Building the Kantorovich potential of five electrons on 9 sites of a square lattice

A finite lattice model has five electrons, at most one per site. The sites are A (0,0), B (1,1), C (1,2), D (2,2), E (3,2), F (1,3), G (2,3), H (3,3), J (3,4):

  A
    B
    C D E
    F G H
        J

The Coulomb pair energy 60/r is rounded to w = 60, 42, 30, 27, 21, 19, 17, 14, 12 at squared distances r² = 1, 2, 4, 5, 8, 10, 13, 18, 25. The mean occupations are ρ = A 0.9, B 0.9, C 0.9, D 0.7, E 0.3, F 0.6, G 0.4, H 0.2, J 0.1. A plan is a mixture of configurations (lists of occupied sites) with these means, and V is the least mean repulsion of any plan. No quantum state with these occupations has less.

The pair energies are
   B  C  D  E  F  G  H  J
A 42 27 21 17 19 17 14 12
B    60 42 27 30 27 21 17
C       60 30 60 42 27 21
D          60 42 60 42 27
E             27 42 60 30
F                60 30 27
G                   60 42
H                      60

Given any potential u on the sites, call a configuration's repulsion minus its sum of u its net energy. If c is the lowest of the 126 net energies, averaging gives V ≥ c + Σ u_i ρ_i. Start from u = 0. The lowest configuration is ABEFJ, so V ≥ c = 42 + 17 + 19 + 12 + 27 + 30 + 17 + 27 + 30 + 27 = 248.

If every lowest configuration has at most k electrons in a set S, but ρ(S) > k, raising u on S by δ gains δ(ρ(S) − k), until a fuller configuration ties. Each step scans many sets for an S with a large gain. It lists the configurations that are lowest, then one that ties with them soonest and its present net energy.
1. S = BCDGH has ρ = 3.1 but gets 1 from ABEFJ. ABFHJ has 2 there, at 272, so δ = 24. Now u = (0, 24, 24, 24, 0, 0, 24, 24, 0), c = 224, V ≥ 298.4.
2. S = BCDEFG has ρ = 3.8 but gets at most 3 from ABEFJ, ABFHJ. ABCEG has 4 there, at 331 − 24 − 24 − 24 = 259, so δ = 35. Now u = (0, 59, 59, 59, 35, 35, 59, 24, 0), c = 119, V ≥ 326.4.
3. S = CD has ρ = 1.6 but gets at most 1 from ABCEG, ABEFJ. ABCDJ has 2 there, at 329 − 59 − 59 − 59 = 152, so δ = 33. Now u = (0, 59, 92, 92, 35, 35, 59, 24, 0), c = 86, V ≥ 346.2.
4. S = ABCF has ρ = 3.3 but gets at most 3 from ABCDJ, ABCEG, ACDEJ, ACDGJ. ABCEF has 4 there, at 339 − 59 − 92 − 35 − 35 = 118, so δ = 32. Now u = (32, 91, 124, 92, 35, 67, 59, 24, 0), c = −10, V ≥ 355.8.
5. S = DFG has ρ = 1.7 but gets 1 from ABCDJ, ABCEF, ABCEG. ABCDF has 2 there, at 403 − 32 − 91 − 124 − 92 − 67 = −3, so δ = 7. Now u = (32, 91, 124, 99, 35, 74, 66, 24, 0), c = −17, V ≥ 360.7.
6. S = BCDEFGHJ has ρ = 4.1 but gets 4 from ABCDF, ABCDJ, ABCEF, ABCEG, ABDFH, ABDFJ. BCDFJ has 5 there, at 386 − 91 − 124 − 99 − 74 = −2, so δ = 15. Now u = (32, 106, 139, 114, 50, 89, 81, 39, 15), c = −77, V ≥ 362.2.
7. S = CDGH has ρ = 2.2 but gets at most 2 from ABCDF, ABCDJ, ABCEF, ABCEG, ABDFH, ABDFJ, BCDFJ. ABCDG has 3 there, at 398 − 32 − 106 − 139 − 114 − 81 = −74, so δ = 3. Now u = (32, 106, 142, 117, 50, 89, 84, 42, 15), c = −83, V ≥ 362.8.
8. S = ACDEFGHJ has ρ = 4.1 but gets 4 from ABCDF, ABCDG, ABCDH, ABCDJ, ABCEG, ABDFH, BCDFJ. ACDFH has 5 there, at 342 − 32 − 142 − 117 − 89 − 42 = −80, so δ = 3. Now u = (35, 106, 145, 120, 53, 92, 87, 45, 18), c = −95, V ≥ 363.1.

The lowest configurations can now be mixed into ρ, and such a plan attains the bound:
probability | configuration | repulsion | sum of u
0.3 | ABCDF | 42 + 27 + 21 + 19 + 60 + 42 + 30 + 60 + 60 + 42 = 403 | 498
0.3 | ABCEG | 42 + 27 + 17 + 17 + 60 + 27 + 27 + 30 + 42 + 42 = 331 | 426
0.1 | ABCDG | 42 + 27 + 21 + 17 + 60 + 42 + 27 + 60 + 42 + 60 = 398 | 493
0.1 | ABDFH | 42 + 21 + 19 + 14 + 42 + 30 + 21 + 42 + 42 + 30 = 303 | 398
0.1 | ACDFH | 27 + 21 + 19 + 14 + 60 + 60 + 27 + 42 + 42 + 30 = 342 | 437
0.1 | BCDFJ | 60 + 42 + 30 + 17 + 60 + 60 + 21 + 42 + 27 + 27 = 386 | 481
Hence V = 0.3·403 + 0.3·331 + 0.1·398 + 0.1·303 + 0.1·342 + 0.1·386 = 363.1, which is 40.85 below the mean field, Σ_{i<j} w_ij ρ_i ρ_j = 403.95. Relative to that 40.85, the gap was 282% initially, 90% after step 2, 18% after step 4, 2.2% after step 6 and 0.73% after step 7.

A state with this density exceeds V by its mean net energy above c. The next configurations are ACDFJ (1 above), BCDFH (1 above), ABCFH (2 above), ABCEF (3 above), ABDFJ (3 above) and BCEFJ (10 above). So any state with this density, quantum or classical, whose repulsion is at most 363.2 has at least 90% of its probability on the eight lowest ones.